LiH³⁺ along a magnetic field of 2.4e8 T

Nuclei of charges 3 and 1 are fixed on the z axis at −0.4 and 0.4, at distances r₁ and r₂ from the electron. In atomic units the nonrelativistic electron has H = ½(p + A)² − 500 − 3/r₁ − 1/r₂, with A = 500(−y, x, 0), so B = 1000, and the lowest Landau level is at 0. In the 3D continuum, enclose E, the lowest level with L_z = −2.

Bounds, including those on constants and percentages, are rounded outwards (lower ones down, upper ones up), as are the least and greatest depths. Gaps and percentages come from the printed numbers.

A share 0.034 of p²/2 holds the united charge's level n = 3 at −(8/9)/0.034, and lowers the Landau level by 1500(1 − √0.966) ≈ 25.7, so E ≥ −51.9.

The Landau level n costs 1000n. Let Vₙ(z) be the attraction's element between levels 0 and n. A unit charge at the origin has V₀ = √500·[(3 − 4ζ² + 4ζ⁴)g + 6ζ − 4ζ³]/8, with ζ = √500·|z| and g = √π exp(ζ²) erfc ζ. That peaks at (3/8)√(500π) ≤ 14.87, where (Vₙ/V₀)² = 1/12, 3/128 and 5/512 for n = 1, 2, 3, and falls as 1/|z| − 0.003/|z|³. On n ≥ 1, a computed matrix norm gives 1/r ≤ 0.53n√B, so the attraction uses at most 4·0.53/√1000 ≤ 0.068 of those levels' cost. Completing the square on them puts E between the lowest levels of the 1D wells V₀ (of all the nuclei) and
  W = V₀ + Y/0.932,  Y = Σ Vₙχₙ over all n ≥ 1.
Freezing z gives χₙ = Vₙ/(1000n), and Schur's test allows the smoothed χₙ = (1000n + ½p_z²)⁻¹Vₙ. The table's Y is summed from unrounded Vₙ.
z | axial attraction | V₀ | V₁ | V₂ | frozen Y | smoothed Y
−0.4 | ∞ | 45.8 | 12.9 | 6.8 | 0.20 | 0.16
0 | 10.0 | 9.82 | 0.101 | 0.0025 | 1.0e-5 | 1.1e-5
0.4 | ∞ | 18.6 | 4.30 | 2.3 | 0.022 | 0.018
0.42 | 53.7 | 17.7 | 3.64 | 1.7 | 0.015 | 0.014
0.44 | 28.6 | 15.9 | 2.56 | 1.0 | 0.0072 | 0.0072
0.48 | 15.9 | 12.6 | 1.15 | 0.29 | 0.0014 | 0.0016
0.56 | 9.38 | 8.76 | 0.294 | 0.033 | 8.7e-5 | 1.0e-4
0.8 | 5.00 | 4.95 | 0.0282 | 6.3e-4 | 7.9e-7 | 8.2e-7
2 | 1.88 | 1.87 | 7.96e-4 | 9.7e-7 | 6.3e-10 | 6.3e-10

The nodes of u″ = −q²u, q² = 2(depth + ε), count the levels below ε. Take ε = −24.8 with the frozen W's greatest depth in each step, and ε = −18.3 with V₀'s least. Start from u′/u = 5.04 and 6.05, for the depths 12.1 and 0 further left, and carry q and u′/u unrounded.
z | greatest | q | final u′/u | least | q | final u′/u
−0.66 to −0.57 | 17.2 | 3.90i | 4.43 | 11.9 | 3.58i | 4.69
−0.57 to −0.52 | 22.4 | 2.19i | 3.82 | 17.1 | 1.55i | 3.90
−0.52 to −0.49 | 27 | 2.10 | 3.31 | 22.2 | 2.79 | 3.28
−0.49 to −0.46 | 33.3 | 4.12 | 2.54 | 26.8 | 4.12 | 2.52
−0.46 to −0.44 | 38.4 | 5.22 | 1.90 | 33.1 | 5.44 | 1.83
−0.44 to −0.41 | 45.4 | 6.42 | 0.614 | 38.2 | 6.31 | 0.590
−0.41 to −0.38 | 46.1 | 6.53 | −0.669 | 43.3 | 7.07 | −0.916
−0.38 to −0.36 | 43.6 | 6.13 | −1.44 | 38.3 | 6.32 | −1.75
−0.36 to −0.34 | 38.5 | 5.23 | −2.05 | 33.3 | 5.48 | −2.44
−0.34 to −0.31 | 33.5 | 4.17 | −2.75 | 27.1 | 4.20 | −3.21
−0.31 to −0.27 | 27.3 | 2.24 | −3.31 | 21.4 | 2.49 | −3.97
−0.27 to −0.22 | 21.6 | 2.53i | −3.59 | 16.9 | 1.67i | −4.77
−0.22 to −0.12 | 17 | 3.95i | −3.19 | 12.2 | 3.49i | −6.65
Beyond −0.12 the depths 18.7 and 0 add a node if u′/u < −3.49 and −6.05. With 0 and 1 nodes, −24.8 ≤ E ≤ −18.3.

With fine steps, and χ₁ to χ_N smoothed and used in the trial f(z)(|0⟩ + Σχₙ|n⟩):
N | lower | upper | gap/binding | seconds
0 | −21.782 | −21.736 | 0.21% | 0.5
1 | −21.7779 | −21.7680 | 0.045% | 0.5
3 | −21.7775 | −21.7721 | 0.025% | 0.5
10 | −21.7775 | −21.7726 | 0.023% | 0.5
40 | −21.7775 | −21.7726 | 0.023% | 0.5
Relative gaps use the electron's binding energy at the best upper bound, 21.7726, or about 592 eV. The adiabatic approximation, which keeps V₀ alone, has its level between −21.7380 and −21.7369. So the fine steps account for a gap of at most 0.0051%, and that approximation misses between 0.15% and 0.19% of the binding. The binding energy is overstated 2.4 times by the shared kinetic energy.

The adiabatic state has ⟨V₀⟩ ≈ 27.3, ⟨z⟩ ≈ −0.39 and √⟨z²⟩ ≈ 0.426 (uncertified), and rms distance from the axis √(6/1000) ≈ 0.0775.

At spacing R the nuclei repel with 3/R:
R | E from | to | total from | to
0.2 | −26.529 | −26.523 | −11.529 | −11.523
0.4 | −23.605 | −23.599 | −16.105 | −16.099
0.6 | −22.324 | −22.318 | −17.324 | −17.318
0.8 | −21.778 | −21.772 | −18.028 | −18.022
1.2 | −21.311 | −21.305 | −18.811 | −18.805
1.6 | −21.093 | −21.088 | −19.218 | −19.213
3.2 | −20.776 | −20.770 | −19.839 | −19.832
These points don't bracket a minimum. A lone Li²⁺ with L_z = −2 has its lowest level between −20.462 and −20.457, below every total here.